Making a bootstrap see the offset charge of a loop of three Josephson junctions

Superconducting islands 1 and 2 and the ground, 0, are joined by the junctions 1–0, 1–2 and 2–0 (area 0.5). A junction of the default area, 1, has capacitance C and Josephson energy 0.5, in units of e²/2C. H = 4(n − g)ᵀc⁻¹(n − g) + V, where c is the capacitance matrix in units of C, nⱼ = −i ∂/∂φⱼ counts Cooper pairs, with no cut-off, the offset charges are g = (0.3, 0), and
  V = −0.5 cos φ₁ − 0.25 cos φ₂ − 0.5 cos(φ₁ − φ₂).
Bound the ground energy E₀.

Bounds, including those on the charging energy, ε and the shift, are rounded outwards (lower ones down, upper ones up). Gaps and percentages come from the printed numbers.

Here c = [2, −1; −1, 1.5], so the charging energy at g = 0 is 3n₁² + 4n₁n₂ + 4n₂². With the offsets it is 3n₁² + 4n₁n₂ + 4n₂² − 1.8n₁ − 1.2n₂ + 0.27. With uⱼ = exp(iφⱼ), n − g has the same commutators as n, so squares alone can't prove more than the ground energy at g = 0. But charges are integers, which makes each of these products P nonnegative:
  n₁(n₁ − 1), n₂(n₂ − 1), (n₁ + n₂)(n₁ + n₂ − 1), (n₁ − n₂)(n₁ − n₂ − 1)

Subtracting
  0.3n₁(n₁ − 1) + 1.1(n₁ + n₂)(n₁ + n₂ − 1)
leaves the charging energy 1.6n₁² + 1.8n₁n₂ + 2.9n₂² − 0.4n₁ − 0.1n₂ + 0.27, which is at least 0.2433 for all real n. Its offset can only raise the energy, so E₀ ≥ 0.2433 + min ε, where ε is the local energy of any exp F under 1.6n₁² + 1.8n₁n₂ + 2.9n₂² + V. Take
  F = 0.27 cos φ₁ + 0.09 cos φ₂ + 0.17 cos(φ₁ − φ₂)
  ∂₁F = −0.27 sin φ₁ − 0.17 sin(φ₁ − φ₂)
  ∂₂F = −0.09 sin φ₂ + 0.17 sin(φ₁ − φ₂)
  ε = −0.10908 − 0.0986 cos φ₁ − 0.02113 cos φ₂ + 0.05832 cos 2φ₁ + 0.02187 cos(φ₁ + φ₂) − 0.06287 cos(φ₁ − φ₂) + 0.011745 cos 2φ₂ + 0.03213 cos(2φ₁ − φ₂) + 0.0306 cos(φ₁ − 2φ₂) + 0.039015 cos(2φ₁ − 2φ₂)
A sum of squares proves ε ≥ −0.27, so E₀ ≥ −0.0267. On the charge states (−1, 1), (0, 0), (0, 1), (1, −1), (1, 0),
  H = [3.87, −0.25, −0.25, 0, 0; −0.25, 0.27, −0.125, −0.25, −0.25; −0.25, −0.125, 3.07, 0, −0.25; 0, −0.25, 0, 2.67, −0.125; 0, −0.25, −0.25, −0.125, 1.47],
and the vector (0.07, 1, 0.07, 0.11, 0.21) gives E₀ ≤ 0.163.

Level L imposes ⟨O†O⟩ ≥ 0 on products of up to L of V's exponentials, or up to L − 1 and one charge, and ⟨O†PO⟩ ≥ 0 on products of up to L − 1. The duals are checked exactly. The gap is the distance to the best upper bound, relative to the shift E₀(g) − E₀(0) ≈ 0.241.

L | free moments | lower bound without P | with P | gap | seconds
1 | 20 | −0.20 | −0.02 | 0.67 | 0.02
2 | 98 | −0.0995 | 0.1404 | 0.0094 | 0.2
3 | 248 | −0.098656 | 0.142653 | 5.4×10⁻⁵ | 6

A trial state with all |nⱼ| ≤ 15 gives E₀ ≤ 0.142666. At g = 0, the last bound without P and a similar trial state put E₀(0) in [−0.098656, −0.098651], so the shift lies in [0.241304, 0.241322]. At level 2 the heaviest term with P is about 1.2 O†PO, with P = (n₁ + n₂)(n₁ + n₂ − 1) and O ≈ 1 − 0.1u₁⁻¹ − 0.1u₁u₂⁻¹ + 0.1u₁⁻¹u₂, rounded to tenths and without any smaller terms.

kept at level 2 (selected cases) | lower bound | part of the full gain
no P | −0.0995 | 0%
only ⟨P⟩ ≥ 0 | 0.0964 | 81.7%
only single islands' P | 0.1164 | 90.0%
only P = n₁(n₁ − 1) | 0.0615 | 67.1%
only P = n₂(n₂ − 1) | −0.0995 | 0%
only P = (n₁ + n₂)(n₁ + n₂ − 1) | 0.1183 | 90.8%
everything | 0.1404 | 100%

The last optimum without P has ⟨n⟩ = g, and its least ⟨P⟩ is ⟨(n₁ + n₂)(n₁ + n₂ − 1)⟩ = −0.19, which no integer charge allows.

As the first offset varies:

g₁ | E₀, from level 2 and a trial state
0 | [−0.09946, −0.09865]
0.1 | [−0.0722, −0.0709]
0.2 | [0.0095, 0.0112]
0.4 | [0.3024, 0.3046]